Classical Heisenberg spins on the trillium lattice, with J₁ and J₄

The infinite trillium lattice has sites (2,1,−1), (0,0,0), (−1,2,1), (1,−1,2), repeated with periods (4,0,0), (0,4,0) and (0,0,4), with metric R² = x² + y² + z². Each site has a classical unit vector S in three dimensions, and H = Σ J Sᵢ·Sⱼ, counting each pair once, with couplings labelled by symmetry class.

class | R² | example | pairs per site
1 | 6 | (2,1,−1) to (0,0,0) | 3
4 | 22 | (0,0,0) to (−3,3,2) | 3

Bound the ground-state energy per site, E₀, for (J₁, J₄) = (2, −1), (−2, 1), (−6, 1) and (6, 1).

Decimal bounds are rounded outwards (lower ones down, upper ones up). The field that saturates the spins is rounded up, and gaps come from the printed bounds.

The Luttinger–Tisza method relaxes |S| = 1 on every site to ⟨|S|²⟩ = 1 on average. The energy is then a quadratic form in Fourier modes, so E₀ ≥ min λ(k), where λ is the lowest eigenvalue of Λ = ½ Σ J e^(ik·r), summed over the separations r from one sublattice to another. Here k·r = ux + vy + wz, and the sublattices are those of (0,0,0), (1,−1,2), (2,1,−1) and (−1,2,1). The nonzero upper entries are
Λ₁₂ = (1/2)J₁(e^(i(u−v+2w)) + e^(i(u−v−2w))) + (1/2)J₄(e^(i(−3u+3v+2w)) + e^(i(−3u+3v−2w)))
Λ₁₃ = (1/2)J₁(e^(i(2u+v−w)) + e^(i(−2u+v−w))) + (1/2)J₄(e^(i(2u−3v+3w)) + e^(i(−2u−3v+3w)))
Λ₁₄ = (1/2)J₁(e^(i(−u+2v+w)) + e^(i(−u−2v+w))) + (1/2)J₄(e^(i(3u+2v−3w)) + e^(i(3u−2v−3w)))
Λ₂₃ = (1/2)J₁(e^(i(u+2v+w)) + e^(i(u−2v+w))) + (1/2)J₄(e^(i(−3u+2v−3w)) + e^(i(−3u−2v−3w)))
Λ₂₄ = (1/2)J₁(e^(i(2u−v−w)) + e^(i(−2u−v−w))) + (1/2)J₄(e^(i(2u+3v+3w)) + e^(i(−2u+3v+3w)))
Λ₃₄ = (1/2)J₁(e^(i(u+v+2w)) + e^(i(u+v−2w))) + (1/2)J₄(e^(i(−3u−3v+2w)) + e^(i(−3u−3v−2w)))

Symmetric points of the zone, with some exact eigenvalues, are:
k₁ = (0°, 0°, 0°): −J₁ − J₄ (×3), 3J₁ + 3J₄
k₂ = (45°, 0°, 0°)
k₃ = (45°, 45°, 0°): −J₁ − J₄ (×2), J₁ + J₄ (×2)
k₄ = (45°, 45°, 45°): 0 (×4)

For (2, −1), in terms of each class's mean C = ⟨Sᵢ·Sⱼ⟩, the energy per site is E = 6C₁ − 3C₄ ≥ −9. A squared sum of the spins a, b, c, … of a cluster is never negative, and averaging it over the cluster's symmetry images constrains these means. Brackets give the classes of its pairs. Elaborate squares can do better than simple ones, but are listed only where they match the best bound from λ.
On the equilateral triangle a (−2,1,−1), b (0,0,0), c (−1,2,1) [all pairs in class 1], ⟨|a + b + c|²⟩ = 3 + 6C₁, so L₁ = 1 + 2C₁ ≥ 0. So E + 6 = 3L₁ + 3(1 − C₄) ≥ 0.
In floating point, λ = −1, −4.2426, −1, 0 at the symmetric points. The least found is −4.6442, at k = (21.6°, 21.6°, 0°). A grid of N steps along each reciprocal period misses at most B(2π/N)²/8, where B sums bounds on Λ's second derivatives in those phases. With B = 51/8, the grids N = 8, 64, 8192 (refined only where needed, in interval arithmetic) have the least λ = −4.6351, −4.64342, −4.6442, and so prove E₀ ≥ −5.13, −4.6512, −4.6443, in 4 s. The eigenvector there would need |S|² = (0.46, 0.46, 1.54, 1.54) on the sublattices.
Coplanar spins at azimuth k·r + φ on the site at r (one φ for each sublattice), with k = (0°, 34.6°, 0°), φ = (0°, −90°, 90°, 180°), all at polar angle 90° (as whenever none is given), have C = (−0.4969, 0.5291) and E ≤ −4.5687. So −4.6443 ≤ E₀ ≤ −4.5687. Relative to the size of the upper bound, the gaps were 97% (bonds), 31% (squares) and 1.7% (Luttinger–Tisza). The lower bound used only ⟨|S|²⟩ = 1, so it holds for every mode. The uniform mode has eigenvalue 3, so at magnetization M, E ≥ −4.6443 + 7.6443M², and a field h ≥ 15.29, which adds −hM, saturates the spins.

For (−2, 1), E = −6C₁ + 3C₄ ≥ −9.
On the triangle a (2,1,−1), b (0,0,0), c (−1,−2,1) [ab, bc in class 1; ac in 4], L₂ = ⟨|a − b + c|²⟩ = 3 − 4C₁ + 2C₄ ≥ 0. So E + 9/2 = (3/2)L₂ ≥ 0.
Here λ = −3, −4.2426, −1, 0 at the symmetric points. The least found is −4.2539, at k = (42.8°, 0°, 0°). With B = 51/8, the grids N = 8, 64, 8192 have the least λ = −4.2426, −4.25322, −4.2539, and so prove E₀ ≥ −4.74, −4.2610, −4.2540, in 0.6 s.
Coplanar spins with k = (42.8°, 0°, 0°), φ = (0°, 0°, 0°, 0°) have C = (0.51473, −0.38853) and E ≤ −4.2539. So −4.2540 ≤ E₀ ≤ −4.2539. The gaps were 112% (bonds), 5.8% (squares) and 0.0024% (Luttinger–Tisza, all from the grid and rounding).

For (−6, 1), E = −18C₁ + 3C₄ ≥ −21.
On the sites of L₂, ⟨|2b − a − c|²⟩ = 6 − 8C₁ + 2C₄, so L₃ = 3 − 4C₁ + C₄ ≥ 0. So E + 15 = 3L₃ + 6(1 − C₁) ≥ 0.
Here λ = −15, −9.8995, −5, 0 at the symmetric points. The least found is −15, at k₁.
Collinear spins with k = (0°, 0°, 0°), φ = (0°, 0°, 0°, 0°) have C = (1, 1) and E = −15. So E₀ = −15. The gaps were 40% (bonds) and 0 (squares).

For (6, 1), E = 18C₁ + 3C₄ ≥ −21.
On the sites of L₂, L₄ = ⟨|a + b + c|²⟩ = 3 + 4C₁ + 2C₄ ≥ 0. So E + 21/2 = 6L₁ + (3/2)L₄ ≥ 0.
Here λ = −7, −7.0711, −7, 0 at the symmetric points. The least found is −7.7581, at k = (16.4°, 0°, 0°). With B = 87/8, the grids N = 8, 64, 8192 have the least λ = −7.7196, −7.7577, −7.75808, and so prove E₀ ≥ −8.56, −7.771, −7.7581, in 3 s.
Coplanar spins with k = (16.4°, 0°, 0°), φ = (0°, 90°, 180°, −90°) have C = (−0.468417, 0.224475) and E ≤ −7.7580. So −7.7581 ≤ E₀ ≤ −7.7580. The gaps were 171% (bonds), 35% (squares) and 0.0013% (Luttinger–Tisza, all from the grid and rounding).